Finite-size gap criteria for a qutrit chain with a matrix-product ground state

On an infinite chain with the states |0⟩, |1⟩, |2⟩, Ω has amplitudes ⋯A(s₁)A(s₂)⋯, where
A(0) = [[0,2], [0,0]]
A(1) = [[0,0], [0,1]]
A(2) = [[0,1], [1,0]]
In H = Σhᵢ, each h projects 2 adjacent sites on the kernel of their density matrix in Ω. Bound the bulk gap Δ.

All bounds are rounded outwards (lower ones down, upper ones up). The percentage width comes from the printed bounds, as does the percentage after “at least”, which is rounded down.

The entries of A(s₁)A(s₂) give the 2-site states that occur in Ω:
(1,1): 2|02⟩ + |22⟩
(1,2): 2|01⟩ + |21⟩
(2,1): |12⟩
(2,2): |11⟩ + 2|20⟩ + |22⟩
They span 4 of 9 dimensions. Products of length 2 span all 2×2 matrices and 3 sites have exactly 4 zero-energy states. So on any longer stretch those differ only by their end indices, and Ω is the infinite chain's only one. The range of h is the orthogonal complement, spanned by these orthogonal vectors (squared norms in brackets):
φ₁ = |00⟩ (1)
φ₂ = |10⟩ (1)
φ₃ = |01⟩ − 2|21⟩ (5)
φ₄ = 2|11⟩ − |20⟩ (5); φ₅ = 5|02⟩ + 2|11⟩ + 4|20⟩ − 10|22⟩ (145)

H² is H plus anticommutators, and only those of overlapping terms can be negative. Projectors obey {h₁,h₂} ≥ −c(h₁ + h₂), where c² is the largest eigenvalue x < 1 of h₁h₂. Its distinct blocks with such an x above 0, with the inner products of the unnormalized vectors:
φ₁|1⟩, φ₂|2⟩, φ₄|1⟩, φ₅|1⟩ against |0⟩φ₃, |2⟩φ₃, |1⟩φ₄, |1⟩φ₅: [[1,0,0,0], [0,0,0,5], [0,−1,4,4], [−10,24,4,4]]; (x − 1)(841x³ − 866x² + 217x − 16) = 0; x = 0.700
φ₁|2⟩, φ₃|1⟩, φ₄|0⟩, φ₄|2⟩, φ₅|0⟩, φ₅|2⟩ against |2⟩φ₁, |1⟩φ₂, |0⟩φ₄, |2⟩φ₄, |0⟩φ₅, |2⟩φ₅: [[0,0,0,0,5,0], [0,0,2,−4,2,−4], [−1,2,0,0,0,0], [0,0,0,0,0,−5], [4,2,−5,10,20,−40], [0,0,0,0,−50,120]]; (841x − 80)(841x − 125)(x − 1)³ = 0; x = 125/841
φ₂|1⟩ against |1⟩φ₃: [[1]]; 5x − 1 = 0; x = 1/5
So c ≤ 0.837: H² ≥ (1 − 2c)H has coefficient −0.674 and fails.

Finite-size criteria. Let εₘ be the least nonzero level of m consecutive terms. Here ε₆ ≥ 0.0739, so for weights wⱼ the translates of (Σwⱼhⱼ)² sum to at least ε₆(Σwⱼ)²H/6, by Cauchy–Schwarz. That sum counts the products of terms n apart with weight qₙ = Σwⱼwⱼ₊ₙ. Compared with q₁H², it lacks only products of commuting terms, which are ≥ 0, and h² = h bounds its excess.
Knabe's flat weights: w = (1, 1, 1, 1, 1, 1), q = (6, 5, 4, 3, 2, 1), so 5H² + H ≥ (6²/6)·0.0739H, which is empty unless ε₆ > 1/6.
Gosset and Mozgunov's j(m + 1 − j): w = (3, 5, 6, 6, 5, 3), q = (140, 126, 96, 61, 30, 9), so 126H² + 14H ≥ (28²/6)·0.0739H, which is empty unless ε₆ > 3/28.

The transfer map E(X) = ΣA(s)XA(s)ᵀ is [[0,5], [1,1]] on X₁₁,X₂₂ and [[0,1], [1,0]] on X₁₂,X₂₁. From (x + 1)(x − 1)(x² − x − 5) = 0 its top eigenvalue is λ = (1 + √21)/2, with left eigenvector L = diag(1, 2.791) and right R = diag(1, 0.5583). The next in modulus is −1.79, so the correlation length is 2.25.

Upper bound. Superpose, with phases zˣ = e^(ikx), the states in which site x has B in place of A, where B(0) = 0, B(1) = 0, B(2) = e₂₁ in matrix units eᵢⱼ. A term of H feels only the copies with B under it, and each φ with N ≠ 0 contributes (from unrounded λ, L and R, here and below):
φ | N = ⟨φ|BA + zAB⟩ | tr(N†LNR)/‖φ‖²
φ₄ | −2e₂₂ | 1.2466
φ₅ | −2e₂₂ | 0.042986
The sum 1.28959, over λ²tr(LR) = 19.9321, is the energy per site: 0.064699 at k = π. Less their component 0.391 along Ω, copies 0,1,2,3 sites apart overlap by 0.238, −0.153, 0.0981, −0.0629, and the Fourier sum of all overlaps is the squared norm per site, 1.0911. So Δ ≤ 0.0593. The single mode Σₓe^(ikx)(Oₓ − ⟨O⟩)Ω with O = |0⟩⟨0| and k = π gives 0.203. Optimizing B on 1, 2, 3, 4, 5 sites (8, 24, 72, 216, 648 parameters, 2 s) gives Δ ≤ 0.0593, 0.042598, 0.042562, 0.042559, 0.042559 at k = π.

The lower bounds from each length follow, but no length makes a finite-size criterion positive. A semidefinite program also finds a γ for which H² − γH splits into positive m-term pieces and positive distant products, so Δ ≥ γ.
m | largest matrix | εₘ ≥ | unknowns in the program | γ | seconds
2 | 11 | 0.1633 | 6 | fails (≈ −0.66) | 0.03
3 | 32 | 0.1192 | 82 | fails (≈ −0.062) | 0.06
4 | 85 | 0.0976 | 810 | 0.04239 | 0.7
5 | 244 | 0.0831 | 7292 | 0.042516 | 64
6 | 663 | 0.0739 | – | not run | 0.6

So 0.042516 ≤ Δ ≤ 0.042559, a width of 0.10% of the upper bound. The level ε₆ exceeds Δ by at least 73%.

Multiplying A(0) by t and rebuilding h gives these brackets, from γ on 4 terms and B on 4 sites:
t | correlation length | Δ
1/3 | 1.70 | 0.0691 to 0.0754
1/2 | 1.44 | 0.109 to 0.118
1 | 2.25 | 0.0423 to 0.0426
2 | 4.13 | 0.00558 to 0.00559
3 | 6.09 | 0.00131 to 0.00132